Free energy of a four-colour plaquette model on the square lattice

Each site of the infinite square lattice has one of the colours a, b, c, d. Counting the distinct colours in it, each 2×2 block has Boltzmann weight 1 with one colour or two colours; 2 with three colours or four colours. Bound κ = lim Z^(1/N), where Z sums these weights on a rectangle of N sites with free boundaries. The free energy per site is −kT ln κ.

Bounds are rounded outwards (lower ones down, upper ones up). Gaps and percentages come from the printed numbers.

Let λₙ and μₙ be the growth factors of Z per row on an open strip and on a cylinder, with rows of n sites. Building Z column by column instead uses a matrix S that is symmetric, because the weights are mirror symmetric. Rayleigh's principle for S, with half of a strip as trial vector, gives κ^(n−m) ≥ λₙ/λₘ for odd m < n, and tr Sⁿ gives κⁿ ≤ μₙ for even n (Calkin–Wilf).

Each growth factor is the top eigenvalue of a transfer matrix T. Rows equivalent under spatial symmetry or any permutation of the states form one class. Entry (i, j) sums the weights of all rows of class j that can follow one of class i.

Strip of 1, on a alone: λ₁ = 4.
Strip of 2, on aa, ab: T = [4 18; 6 22], so λ₂ = 13 + 3√21 ≈ 26.748.
Cylinder of 2, joined both ways round, on aa, ab: T = [4 30; 10 42], so μ₂ = 23 + √661 ≈ 48.710.
Strip of 3, on aaa, aab, aba, abc: T = [4 36 30 54; 6 50 34 66; 10 68 42 80; 9 66 40 81] maps (36, 45, 57, 56) to (6498, 8100, 10294, 10110), so 8100/45 ≤ λ₃ ≤ 10294/57. Numerically, λ₃ ≈ 180.39.
Cylinder of 3, on aaa, aab, abc: T = [4 90 84; 10 150 120; 14 180 149] has the characteristic factor x³ − 303x² − 130x + 5100, so μ₃ ≈ 303.37.
Cylinder of 4, on aaaa, aaab, aabb, aabc, abab, abac, abcd: T = [4 120 60 336 102 300 96; 10 234 108 552 114 402 168; 10 216 108 552 98 384 184; 14 276 138 715 112 456 228; 34 456 196 896 162 576 256; 25 402 192 912 144 561 264; 16 336 184 912 128 528 297] maps (23, 35, 34, 42, 55, 54, 52) to (47246, 71990, 70340, 87344, 114364, 111419, 107684), so 47246/23 ≤ μ₄ ≤ 87344/42. Numerically, μ₄ ≈ 2070.5.

Each eigenvalue lies between a Rayleigh quotient and the largest ratio (Tv)ᵢ/vᵢ of a positive vector (Collatz–Wielandt), and what follows uses those enclosures unrounded, or the exact values. The table takes the best m, and gives the least gap so far in ln κ over the estimated entropy, Δ ≈ 1.33 per site. The time at n = 5 includes finding μ₅.
n | m | κ ≥ | κ ≤ | gap/Δ | time
2 | 1 | 6.6869 | 6.9793 | 3.2% | <0.01 s
3 | 1 | 6.7155 | – | 2.9% | <0.01 s
4 | 3 | 6.7422 | 6.7456 | 0.038% | <0.01 s
5 | 3 | 6.7423 | – | 0.037% | 0.03 s
6 | 5 | 6.742345 | 6.742425 | 0.00089% | 0.1 s
7 | 5 | 6.742345 | – | 0.00089% | 0.1 s
8 | 7 | 6.7423458 | 6.7423482 | 2.7×10⁻⁵% | 2 s
9 | 7 | 6.7423458 | – | 2.7×10⁻⁵% | 2 s

Parity matters here: λ₃/λ₂ = 6.7443 exceeds κ and μ₃^(1/3) = 6.719 is below κ.

Altogether 6.7423458 ≤ κ ≤ 6.7423482, so 1.90840790 ≤ ln κ ≤ 1.90840827. Averaging each interaction independently, like Pauling, gives κ ≈ 4 × 53/32 = 6.6250, whose logarithm lies 1.3% of Δ below the lower bound.